Boundary terms in a cluster bound for the extended Hubbard model on the dimerized chain at n = 3/8

Spin-½ electrons move on an infinite one-dimensional lattice with sites A and B in each cell. Each cell's bonds, with the far end's cell offset in brackets, are of two types:
  α (strong): A–B, with t = 1, V = 1.5
  β (weak): B–A(1), with t = 0.8, V = 1.2
Each site has two bonds.

  H = Σ_bonds [−t T_ij + V n_i n_j] + Σ_sites U d_i,

with T_ij = Σ_σ (c†_iσ c_jσ + h.c.), n_i = n_i↑ + n_i↓ and d_i = n_i↑ n_i↓. Here U = 10. There are n = 3/8 electrons per site, or 3/4 per cell, and e is the ground-state energy per site.

Take the cluster A0 B0 A1 B1 A2 B2, with sites numbered 1 to 6 in that order. Sites are named by position, so B1 is site B of cell 1. Which equalities between the means of equivalent operators raise its lower bound on e most, starting from equal weights?

Bounds are rounded outwards (lower ones down, upper ones up). Gaps and percentages come from the printed numbers.

Averaging a ground state over the lattice's symmetries keeps its energy and gives equivalent terms equal means. All sites are equivalent. So if a cluster operator h has the same total coefficient, for each type of term, as one cell of H − μ Σ n_i, then 2e − 0.75μ = ⟨h⟩, which is at least the lowest level λ of h over all sectors of particle number and Sᶻ. Each bound has its own best μ, and a cluster's means refer to a mixture of the lowest states of h with the right density. The cluster has the bonds α 12 34 56, β 23 45. Equal weights give
  h = −(1/3)(T_12 + T_34 + T_56) − 0.4(T_23 + T_45) + (10/3)(d_1 + d_2 + d_3 + d_4 + d_5 + d_6) + 0.5(n_1 n_2 + n_3 n_4 + n_5 n_6) + 0.6(n_2 n_3 + n_4 n_5) − μ[(1/3)(n_1 + n_2 + n_3 + n_4 + n_5 + n_6)],
and e ≥ −0.5340 at μ ≈ 0.10. The largest sector has 400 states. Some of the means that should agree are (uncertified)
  T_12 0.706, T_34 0.488;
  n_1 n_2 0.018, n_3 n_4 0.051;
  n_1 0.321, n_2 0.460, n_3 0.344.

Upper bounds come from trial states. Uncorrelated sites, filled at random so as to minimize just the on-site terms, have energy 243/1280. A Hartree–Fock state in a quadrupled cell (local spins up to 0.23, a net spin of 0.19 per site, densities that differ by up to 0.17 on equivalent sites) gives e ≤ −0.4618. Matrix-product states of bond dimension 16, 40 and 100 give e ≤ −0.4859, −0.4869 and −0.4871. A gap is the distance from a lower bound to −0.4871, relative to the energy 243/1280 + 0.4871 ≈ 0.6769 gained over the uncorrelated sites.

If operators F and G are equivalent in the lattice, a multiple of F − G may be added to h, and the best one forces ⟨F⟩ = ⟨G⟩. Below, operators are averaged over the permutations generated by (1 6)(2 5)(3 4). We write S_i for the spin at i, X_ij = Σ_σ (c†_iσ c_jσ + h.c.) n_i,−σ, Y_ij = Σ_σ (c†_iσ c_jσ + h.c.)(n_i,−σ − n_j,−σ)² and S_ij = ½ c†_i σ c_j + h.c. (σ being the Pauli matrices). For the five types of operator whose means disagree most, among simple ones on up to three orbitals, imposing just the most violated relation gives
  T_12 − T_34, with mean 0.218: e ≥ −0.5272;
  n_2 − n_1, with mean 0.139: e ≥ −0.5285;
  T_13 − T_24, with mean 0.119: e ≥ −0.5308;
  n_3 T_45 − n_1 T_23, with mean 0.091: e ≥ −0.5280;
  n_3 T_56 − n_1 T_34, with mean 0.084: e ≥ −0.5264.
Each step below makes such trials and keeps the best, reoptimizing all coefficients. An arrow is a translation, and ~ another symmetry.
step | F | G | their sites | ⟨F⟩, ⟨G⟩ before | both after | lower bound | its rise as a share of the starting gap
1 | n_3 T_56 | n_1 T_34 | A1 A2 B2 → A0 A1 B1 | 0.263, 0.179 | 0.239 | −0.5264 | 16%
2 | T_12 | T_34 | A0 B0 → A1 B1 | 0.705, 0.541 | 0.646 | −0.5224 | 8.5%
3 | Y_34 | Y_12 | A1 B1 → A0 B0 | 0.073, 0.015 | 0.029 | −0.5165 | 13%
4 | S_1·S_23 | S_3·S_45 | A0 B0 A1 → A1 B1 A2 | −0.067, −0.095 | −0.078 | −0.5153 | 2.6%
5 | X_21 | X_12 | B0 A0 ~ A0 B0 | 0.021, 0.010 | 0.015 | −0.5142 | 2.3%
6 | n_3 T_46 | n_1 T_24 | A1 B1 B2 → A0 B0 B1 | 0.117, 0.105 | 0.110 | −0.5140 | 0.4%
7 | n_2 | n_1 | B0 ~ A0 | 0.382, 0.368 | 0.374 | −0.5139 | 0.2%
8 | S_1·S_34 | S_3·S_56 | A0 A1 B1 → A1 A2 B2 | −0.165, −0.169 | −0.166 | −0.5138 | 0.2%
9 | n_3 | n_2 | A1 ~ B0 | 0.377, 0.374 | 0.375 | −0.5136 | 0.4%
10 | Y_13 | Y_24 | A0 A1 ~ B0 B1 | 0.064, 0.060 | 0.062 | −0.5135 | 0.2%

Steps 1, 3, 4, 5, 6, 8 and 10 bring in operators that h did not contain. Rounded to three decimals, the final certificate, at μ = −0.176, adds to h
  −0.11(n_3 T_56 − n_1 T_34) + 0.25(T_12 − T_34) + 0.358(Y_34 − Y_12) + 0.003(S_1·S_23 − S_3·S_45) + 0.51(X_21 − X_12) + 0.071(n_3 T_46 − n_1 T_24) + 0.164(n_2 − n_1) + 0.182(S_1·S_34 − S_3·S_56) + 0.184(n_3 − n_2) + 0.056(Y_13 − Y_24).
With 0, 1, 2, … electrons the lowest levels are about 0.00, −0.68, −0.895, −0.895, −0.51, 0.47, 2.07, 5.73, 9.72, 14.37, 19.42, 25.26, 31.50. The proved minimum gives e ≥ [−0.8951 − 0.176 × 0.75]/2 ≥ −0.5136. A separate certificate, not shown, has less rounded coefficients, and its own minimum over all particle numbers gives −0.5135.

Optimizing the weights of H's terms imposes 6 relations and gives −0.5142. Whole families, with P_ij = c†_i↑ c†_i↓ c_j↓ c_j↑ + h.c. and R_kij = c†_k↑ c†_k↓ (c_i↓ c_j↑ + c_j↓ c_i↑) + h.c., add to that:
family | more relations | lower bound | share of that gap closed
+ S_k·S_ij | 6 | −0.5133 | 3.3%
+ n_k T_ij | 6 | −0.5135 | 2.6%
+ S_i·S_j | 2 | −0.5136 | 2.2%
+ X_ij | 6 | −0.5138 | 1.5%
+ R_kij | 6 | −0.5139 | 1.1%
+ Y_ij | 2 | −0.5139 | 1.1%
+ T_ij | 1 | −0.5140 | 0.7%
+ the families on up to two orbitals together | 22 | −0.5132 | 3.7%
+ the families on up to three orbitals together | 60 | −0.5128 | 5.2%
The single families' largest mismatches at the optimized weights are S_1·S_34 −0.160 against S_3·S_56 −0.174; n_3 T_24 0.054 against n_2 T_13 0.045; S_1·S_3 −0.078 against S_2·S_4 −0.091; X_24 0.032 against X_31 0.029; R_324 0.034 against R_213 0.032; Y_24 0.063 against Y_13 0.058; T_24 0.429 against T_13 0.421.
The families n_i n_j, P_ij, n_i d_j, d_i d_j, d_k T_ij, n_k n_i n_j, n_k S_i·S_j and d_k S_i·S_j, with 31 relations in all, gain next to nothing alone and have no row. The last row took 0.6 s from a warm start, and the ten chosen relations reach 97% of its gain over their starting point.

The gap 0.0257 of the best bound splits among the terms of H by the difference of their uncertified means:
term | coefficient per site | mean in the bound | in the best trial state | part of the gap
d_i | 10 | 0.00116 | 0.00104 | −0.001
T_ij on α bonds | −0.5 | 0.65166 | 0.64557 | 0.003
n_i n_j on α bonds | 0.75 | 0.02739 | 0.02635 | −0.001
T_ij on β bonds | −0.4 | 0.60838 | 0.55958 | 0.020
n_i n_j on β bonds | 0.6 | 0.04039 | 0.04886 | 0.005

Result: −0.5128 ≤ e ≤ −0.4871, a gap of 3.8%. The lower bound comes from adding the families on up to three orbitals together, by a separate certificate that is not shown. The best mean-field energy found, −0.4618, is too high by 0.0253 to 0.0510.